A particle in a wavy disc with the harmonics 2 and 4

A hard wall follows (0.8ρ cos t, ρ sin t), with ρ = 1 − 0.1 cos 2t − 0.05 cos 4t. Bound the lowest eigenvalue λ of the continuum −∇² inside.

Bounds, including those on the sums u and v, are rounded outwards (lower ones down, upper ones up). Percentages come from the printed bounds.

The area is 0.805π, so Faber–Krahn gives λ ≥ 7.184. In polar coordinates, these two sums solve −∇²ψ = k²ψ exactly, for k = 2.78 and 2.84:

u = J₀(2.78r) − 0.7 J₂(2.78r) cos 2θ − J₄(2.78r) cos 4θ − 3.1 J₆(2.78r) cos 6θ
v = J₀(2.84r) − 0.7 J₂(2.84r) cos 2θ − 0.92 J₄(2.84r) cos 4θ − 2.9 J₆(2.84r) cos 6θ

Along the part of the wall that symmetry doesn't repeat, with each term rounded to four decimals and left out if that gives zero:

t | r, θ | u on the wall | v on the wall
0° | 0.680, 0.0° | 0.2874 − 0.2294 − 0.0277 − 0.0027 = 0.0276 | 0.2637 − 0.2360 − 0.0276 − 0.0029 = −0.0028
7.5° | 0.691, 9.3° | 0.2690 − 0.2222 − 0.0234 − 0.0017 = 0.0217 | 0.2450 − 0.2285 − 0.0233 − 0.0018 = −0.0086
15° | 0.724, 18.5° | 0.2166 − 0.1987 − 0.0095 + 0.0014 = 0.0098 | 0.1916 − 0.2041 − 0.0095 + 0.0015 = −0.0205
22.5° | 0.773, 27.4° | 0.1382 − 0.1556 + 0.0147 + 0.0054 = 0.0027 | 0.1123 − 0.1593 + 0.0145 + 0.0057 = −0.0268
30° | 0.833, 35.8° | 0.0470 − 0.0919 + 0.0456 + 0.0070 = 0.0077 | 0.0204 − 0.0938 + 0.0452 + 0.0074 = −0.0208
37.5° | 0.895, 43.8° | −0.0421 − 0.0130 + 0.0723 + 0.0016 = 0.0188 | −0.0686 − 0.0132 + 0.0714 + 0.0017 = −0.0087
45° | 0.951, 51.3° | −0.1169 + 0.0713 + 0.0801 − 0.0110 = 0.0235 | −0.1426 + 0.0722 + 0.0790 − 0.0115 = −0.0029
52.5° | 0.995, 58.5° | −0.1713 + 0.1506 + 0.0606 − 0.0226 = 0.0173 | −0.1958 + 0.1519 + 0.0597 − 0.0237 = −0.0079
60° | 1.025, 65.2° | −0.2054 + 0.2182 + 0.0180 − 0.0230 = 0.0078 | −0.2289 + 0.2195 + 0.0177 − 0.0241 = −0.0158
67.5° | 1.042, 71.7° | −0.2232 + 0.2713 − 0.0340 − 0.0100 = 0.0041 | −0.2460 + 0.2725 − 0.0334 − 0.0105 = −0.0174
75° | 1.049, 77.9° | −0.2301 + 0.3089 − 0.0803 + 0.0091 = 0.0076 | −0.2526 + 0.3101 − 0.0789 + 0.0095 = −0.0119
82.5° | 1.050, 84.0° | −0.2314 + 0.3314 − 0.1109 + 0.0247 = 0.0138 | −0.2539 + 0.3326 − 0.1089 + 0.0259 = −0.0043
90° | 1.050, 90.0° | −0.2314 + 0.3388 − 0.1215 + 0.0305 = 0.0164 | −0.2539 + 0.3400 − 0.1193 + 0.0320 = −0.0012

A fine grid with a bound on the second derivative proves u ≥ 0.0026 and v ≤ −0.0010 on the whole wall. As v(0) = 1, a nodal domain of v lies inside, so λ ≤ 2.84² = 8.0656. If u were negative somewhere inside, that nodal domain would have the level 2.78², and so by Faber–Krahn an area of at least 0.7483π. For r ≤ 0.25, |Jₘ(x)| ≤ (x/2)ᵐ/m! gives u ≥ J₀(0.695) − 0.043 > 0. The remaining area 0.7425π is too small. So u is positive, and by Barta λ ≥ 2.78² = 7.7284. Linear programs for the coefficients, which must leave a margin for the gaps in the grid, give:

highest order | lower | upper | gap/upper | time
0 | 5.2 | 12.6 | 59% | 0.2 s
2 | 7.07 | 8.78 | 19% | 0.3 s
4 | 7.67 | 8.14 | 5.8% | 0.4 s
8 | 7.83 | 7.96 | 1.6% | 0.5 s
14 | 7.887 | 7.910 | 0.29% | 0.7 s
22 | 7.8957 | 7.9010 | 0.067% | 1.2 s
34 | 7.8960 | 7.9007 | 0.059% | 1.2 s

The best lower bound, 7.8960, beats Faber–Krahn by 9.9%.